Classical spins with Kitaev and compass terms on the sodalite net, with J₁, K₁ and K₂

The infinite sodalite net has sites (2,1,0), (1,2,0), (2,0,1), (0,2,1), (1,0,2), (0,1,2), repeated with periods (2,2,2), (2,−2,2) and (−2,2,2), with metric R² = x² + y² + z². Each site has a classical unit vector S in three dimensions, and each pair of class 1 has the energy J₁ S·S′ + K₁ S_γS′_γ and each pair of class 2 has the energy K₂(n·S)(n·S′). For the separation (x, y, z) from S to S′, n is the shortest integer vector along it, and γ is the axis on which n vanishes.

class | R² | example | pairs per site
1 | 2 | (2,1,0) to (1,2,0) | 2
2 | 4 | (2,−1,0) to (2,1,0) | 1

Bound the ground-state energy per site, E₀, for (J₁, K₁, K₂) = (−3, 3, 1), (−2, 2, 1), (2, −2, −1) and (1, −3, 3).

Decimal bounds are rounded outwards (lower ones down, upper ones up). Gaps come from the printed bounds.

The Luttinger–Tisza method relaxes |S| = 1 on every site to ⟨|S|²⟩ = 1 on average. The energy is then a quadratic form in Fourier modes, so E₀ ≥ min λ(k), where λ is the lowest eigenvalue of Λ = ½ Σ M e^(ik·r), summed over the separations r from one sublattice to another, with M the matrix of a bond S·MS′. Here k·r = ux + vy + wz, and the sublattices are those of (0,1,2), (0,2,1), (1,0,2), (1,2,0), (2,0,1) and (2,1,0). The nonzero upper entries are
Λ(1x,2x) = Λ(5x,6x) = (1/2)J₁ e^(i(v−w)) + (1/2)K₁ e^(i(v−w))
Λ(1x,3x) = Λ(1y,3y) = Λ(4x,6x) = Λ(4y,6y) = (1/2)J₁ e^(i(u−v))
Λ(1x,4x) = Λ(1y,4y) = Λ(3x,6x) = Λ(3y,6y) = (1/2)J₁ e^(i(−u−v))
Λ(1x,5x) = Λ(2x,6x) = (1/2)J₁ e^(i(v+w)) + (1/2)K₁ e^(i(v+w))
Λ(1y,2y) = Λ(1z,2z) = Λ(5y,6y) = Λ(5z,6z) = (1/2)J₁ e^(i(v−w))
Λ(1y,5y) = Λ(1z,5z) = Λ(2y,6y) = Λ(2z,6z) = (1/2)J₁ e^(i(v+w))
Λ(1y,6y) = K₂ cos 2v
Λ(1z,3z) = Λ(4z,6z) = (1/2)J₁ e^(i(u−v)) + (1/2)K₁ e^(i(u−v))
Λ(1z,4z) = Λ(3z,6z) = (1/2)J₁ e^(i(−u−v)) + (1/2)K₁ e^(i(−u−v))
Λ(2x,3x) = Λ(2z,3z) = Λ(4x,5x) = Λ(4z,5z) = (1/2)J₁ e^(i(−u−w))
Λ(2x,4x) = Λ(2z,4z) = Λ(3x,5x) = Λ(3z,5z) = (1/2)J₁ e^(i(u−w))
Λ(2y,3y) = Λ(4y,5y) = (1/2)J₁ e^(i(−u−w)) + (1/2)K₁ e^(i(−u−w))
Λ(2y,4y) = Λ(3y,5y) = (1/2)J₁ e^(i(u−w)) + (1/2)K₁ e^(i(u−w))
Λ(2z,5z) = K₂ cos 2w
Λ(3x,4x) = K₂ cos 2u

Symmetric points of the zone, with some exact eigenvalues, are:
k₁ = (0°, 0°, 0°): −J₁ − K₁ (×3), −K₂ (×3), 0 (×6), and six more
k₂ = (90°, 0°, 0°): −K₂ (×3), 0 (×6), J₁ + K₁ (×3), and six more
k₃ = (45°, 45°, 0°): −J₁ − K₁, −K₂, −J₁ (×2), J₁ (×2), J₁ + K₁, and 11 more
k₄ = (45°, 45°, 45°): −J₁ − K₁ (×3), −J₁ (×6), J₁ (×6), J₁ + K₁ (×3)

For (−3, 3, 1), the largest singular value of M is 3 in class 1 and 1 in class 2, so term by term E₀ ≥ −2·3 − 1 = −7.
In floating point, λ = −3.7720, −3.7720, −3.7720, −3 at the symmetric points. The least found is −3.7720, at k₁, k₂ and k₃. A grid of N steps along each reciprocal period misses at most B(2π/N)²/8, where B sums bounds on Λ's second derivatives in those phases. With B = 39/16, the grids N = 8, 32 (refined only where needed, in interval arithmetic) each have the least λ = −3.7720, and so prove E₀ ≥ −3.96, −3.784, in 10 s.
Noncoplanar spins, optimized in the 6-site cell with periods (2,2,2), (2,−2,2), (−2,2,2) (directions not listed), have energies per site, coupling by coupling, of (−5.88904, 1.67556, 0.44148) and E ≤ −3.7720. So −3.784 ≤ E₀ ≤ −3.7720. Relative to the size of the upper bound, the gaps were 86% (terms) and 0.32% (Luttinger–Tisza, all from the grid and rounding).

For (−2, 2, 1), the largest singular value of M is 2 in class 1 and 1 in class 2, so term by term E₀ ≥ −2·2 − 1 = −5.
Here λ = −2.3723, −2.3723, −2.3723, −2 at the symmetric points. The least found is −2.3723, at k₁, k₂ and k₃. With B = 15/8, the grids N = 8, 32 each have the least λ = −2.3723, and so prove E₀ ≥ −2.52, −2.3814, in 10 s.
Noncoplanar spins, optimized in the 6-site cell with periods (2,2,2), (2,−2,2), (−2,2,2) (directions not listed), have energies (−3.9596, 1.1747, 0.4127) and E ≤ −2.3722. So −2.3814 ≤ E₀ ≤ −2.3722. The gaps were 111% (terms) and 0.39% (Luttinger–Tisza, all from the grid and rounding).

For (2, −2, −1), the largest singular value of M is 2 in class 1 and 1 in class 2, so term by term E₀ ≥ −2·2 − 1 = −5.
Here λ = −3.3723, −3.3723, −3.3723, −2 at the symmetric points. The least found is −3.3723, at k₁, k₂ and k₃. With B = 15/8, the grids N = 8, 32 each have the least λ = −3.3723, and so prove E₀ ≥ −3.52, −3.3814, in 10 s.
Noncoplanar spins, optimized in the 6-site cell with periods (2,2,2), (2,−2,2), (−2,2,2) (directions not listed), have energies (−1.95910, −0.82637, −0.58682) and E ≤ −3.3722. So −3.3814 ≤ E₀ ≤ −3.3722. The gaps were 48% (terms) and 0.27% (Luttinger–Tisza, all from the grid and rounding).

For (1, −3, 3), the largest singular value of M is 2 in class 1 and 3 in class 2, so term by term E₀ ≥ −2·2 − 3 = −7.
Here λ = −3, −3, −3, −2 at the symmetric points. The least found is −3, at k₁, k₂ and k₃. With B = 45/16, the grids N = 8, 32 each have the least λ = −3, and so prove E₀ ≥ −3.22, −3.014, in 10 s.
Noncoplanar spins with periods (2,2,2), (2,−2,2), (−2,2,2), pointing along [0,1,0] at (2,1,0); [−1,0,0] at (1,2,0); [0,0,−1] at (2,0,1); [0,0,1] at (0,2,1); [1,0,0] at (1,0,2); [0,−1,0] at (0,1,2), have energies (0, 0, −3) and E = −3. So −3.014 ≤ E₀ ≤ −3. The gaps were 133% (terms) and 0.47% (Luttinger–Tisza, all from the grid and rounding).